Is there a complete gap above band 1 of a simple cubic lattice with space group Pm3̄m?

An atom in the infinite continuum has H = −∇² + V with

V = −0.8 (cos x + cos y + cos z) − 0.3 [cos(x + y) + cos(x − y) + cyclic].

Lengths are in units of a/2π and energies of (2πħ/a)²/2m, for a cube of side a. Reciprocal vectors G = (h, j, l) have integer entries, and |G|² = h² + j² + l². Bound Δ = min E₂(k) − max E₁(k), over the whole Brillouin zone of the primitive cell. “+ cyclic” adds the two images, under x → y → z → x, of all the terms before it in its sum.

Bounds are rounded outwards (lower ones down, upper ones up), and squared distances are rounded up. Percentages and bounds on Δ come from the printed numbers, unless marked “before rounding” or “by slope”.

Term by term, V ≥ v = −(0.8×3 + 0.3×6) = −4.2. Treated as separate oscillators (uncertified), the wells give Δ ≈ 2.0.

well at (in units of π) | per primitive cell | V | curvatures κ | quanta √(2κ) | lowest level
(0, 0, 0) | 1 | −4.20 | 2.00, 2.00, 2.00 | 2.00, 2.00, 2.00 | −1.20
(1, 1, 1) | 1 | 0.60 | 0.400, 0.400, 0.400 | 0.894, 0.894, 0.894 | 1.94

Symmetry and time reversal leave 1/48 of the zone, a tetrahedron with corners Γ = (0, 0, 0), X = (1/2, 0, 0), M = (1/2, 1/2, 0) and R = (1/2, 1/2, 1/2), where |k|² ≤ 3/4. Plane waves up to a cutoff give upper bounds. On the rest H(k) ≥ d(G) = (|G| − |k|max)² − 4.2. If every d exceeds 0.1, subtracting Σ V|G⟩⟨G|V/(d − 0.1) over them (Schur) gives a lower matrix, whose levels below 0.1 are lower bounds at every k. Where a coarse search puts the edges, the two matrices give:

G² up to | waves | least d | E₁ at R | E₂ at X
3 | 27 | (√4 − 0.866)² − 4.2 ≈ −2.9 | ≤ −1.20, no lower bound | ≤ 0.12, no lower bound
6 | 81 | (√8 − 0.866)² − 4.2 ≈ −0.3 | ≤ −1.47, no lower bound | ≤ −0.10, no lower bound
10 | 147 | (√11 − 0.866)² − 4.2 ≈ 1.8 | [−1.536, −1.509] | [−0.149, −0.129]
16 | 257 | (√17 − 0.866)² − 4.2 ≈ 6.4 | [−1.51554, −1.51516] | [−0.13344, −0.13315]

With 257 waves, the symmetry points and corners show that Δ ≤ −0.13 + 1.52 = 1.39:

k | levels for V = 0 | E₁ | E₂
Γ | 0, 1 (×6) | [−1.55, −1.54] | [0.04, 0.05]
X | 1/4 (×2) | [−1.54, −1.53] | [−0.14, −0.13]
M | 1/2 (×4) | [−1.53, −1.52] | [−0.11, −0.10]
R | 3/4 (×8) | [−1.52, −1.51] | [−0.09, −0.08]

In between, use that H(k) − |k|² is affine in k. Cut the domain into eight cells and freeze the lowest state of each centre. Its energy is at least E₁ and convex in k, so the corners prove E₁ ≤ −1.45:

corners (worst 6 cells) | top Ritz value there
(1/4, 1/4, 1/4), (1/2, 1/4, 1/4), (1/2, 1/2, 1/4), R | −1.47, −1.50, −1.49, −1.45
(1/4, 1/4, 0), (1/2, 1/4, 0), M, (1/4, 1/4, 1/4) | −1.51, −1.50, −1.46, −1.47
(1/4, 1/4, 1/4), (1/2, 1/4, 0), M, (1/2, 1/4, 1/4) | −1.47, −1.50, −1.46, −1.50
(1/4, 0, 0), X, (1/4, 1/4, 0), (1/4, 1/4, 1/4) | −1.51, −1.47, −1.51, −1.47
(1/4, 1/4, 0), X, (1/2, 1/4, 0), (1/4, 1/4, 1/4) | −1.51, −1.48, −1.50, −1.47
(1/4, 1/4, 1/4), (1/2, 1/4, 1/4), M, (1/2, 1/2, 1/4) | −1.47, −1.50, −1.47, −1.49

For E₂, cut the domain afresh, and in each cell add to the lower matrix a large multiple of the projector on the centre's lowest state. That has rank one, so the least eigenvalue μ is still at most E₂. For any point c, μ − |k − c|² is concave in k, so its least value at the corners bounds the whole cell. With rounded entries this gives E₂ ≥ −0.20:

corners (worst 6 cells) | μ there | c | squared distance to c | least difference
(1/4, 0, 0), X, (1/4, 1/4, 0), (1/4, 1/4, 1/4) | −0.07, −0.18, −0.07, −0.09 | (0.44, 0.06, 0.06) | 0.05, 0.02, 0.08, 0.11 | −0.20
(1/4, 1/4, 0), (1/2, 1/4, 0), M, (1/4, 1/4, 1/4) | −0.08, −0.14, −0.17, −0.09 | (0.43, 0.43, 0.07) | 0.07, 0.05, 0.02, 0.10 | −0.19
(1/4, 1/4, 0), X, (1/2, 1/4, 0), (1/4, 1/4, 1/4) | −0.07, −0.16, −0.14, −0.09 | (0.43, 0.09, 0.07) | 0.07, 0.02, 0.04, 0.10 | −0.19
(1/4, 1/4, 1/4), (1/2, 1/4, 0), M, (1/2, 1/4, 1/4) | −0.09, −0.13, −0.16, −0.12 | (0.44, 0.42, 0.08) | 0.10, 0.04, 0.02, 0.07 | −0.19
(1/4, 1/4, 1/4), (1/2, 1/4, 1/4), (1/2, 1/2, 1/4), R | −0.10, −0.12, −0.12, −0.15 | (0.42, 0.4, 0.4) | 0.08, 0.06, 0.04, 0.03 | −0.18
(1/4, 1/4, 1/4), (1/2, 1/4, 1/4), M, (1/2, 1/2, 1/4) | −0.10, −0.12, −0.14, −0.12 | (0.42, 0.4, 0.1) | 0.08, 0.06, 0.03, 0.04 | −0.18

Conversely, E₁ ≥ −1.51554 at R and E₂ ≤ −0.13315 at X, so Δ ≤ 1.38239. The slack is the distance to that, as a share of its size. Now bisect the worst cell repeatedly, each half keeping its parent's bound if that is better. Here the corner values and distances aren't rounded. For comparison, the last column uses only that √(E + 4.2) has slope at most 1 in k, with at least as many cells.

cells | max E₁ ≤ | min E₂ ≥ | Δ ≥ | slack | time | Δ ≥, by slope
1 + 1 | −1.29 | −0.41 | 0.88 | 36% | 60 ms | −2.00
8 + 8 | −1.45 | −0.19 | 1.26 | 8.9% | 0.6 s | −0.31
40 + 40 | −1.503 | −0.139 | 1.364 | 1.3% | 2.6 s | 0.37
200 + 200 | −1.5145 | −0.1335 | 1.3810 | 0.10% | 15 s | 0.76

So 1.3810 ≤ Δ ≤ 1.38239, and the gap is complete. Before rounding, the cutoff's uncertainty in the two levels behind the upper bound makes up 52% of this interval. The cells that could still hold the edges are too spread out to locate them. The oscillator estimate is about 1.4 times the gap.

The same proof at other depths gives:

V scaled by | max E₁ | min E₂ | Δ
0.25 | [0.29, 0.30] | [0.31, 0.32] | [0.01, 0.03]
0.5 | [−0.25, −0.24] | [0.29, 0.30] | [0.53, 0.55]
0.75 | [−0.86, −0.85] | [0.14, 0.16] | [0.99, 1.02]
1 | [−1.51554, −1.5145] | [−0.1335, −0.13315] | [1.3810, 1.38239]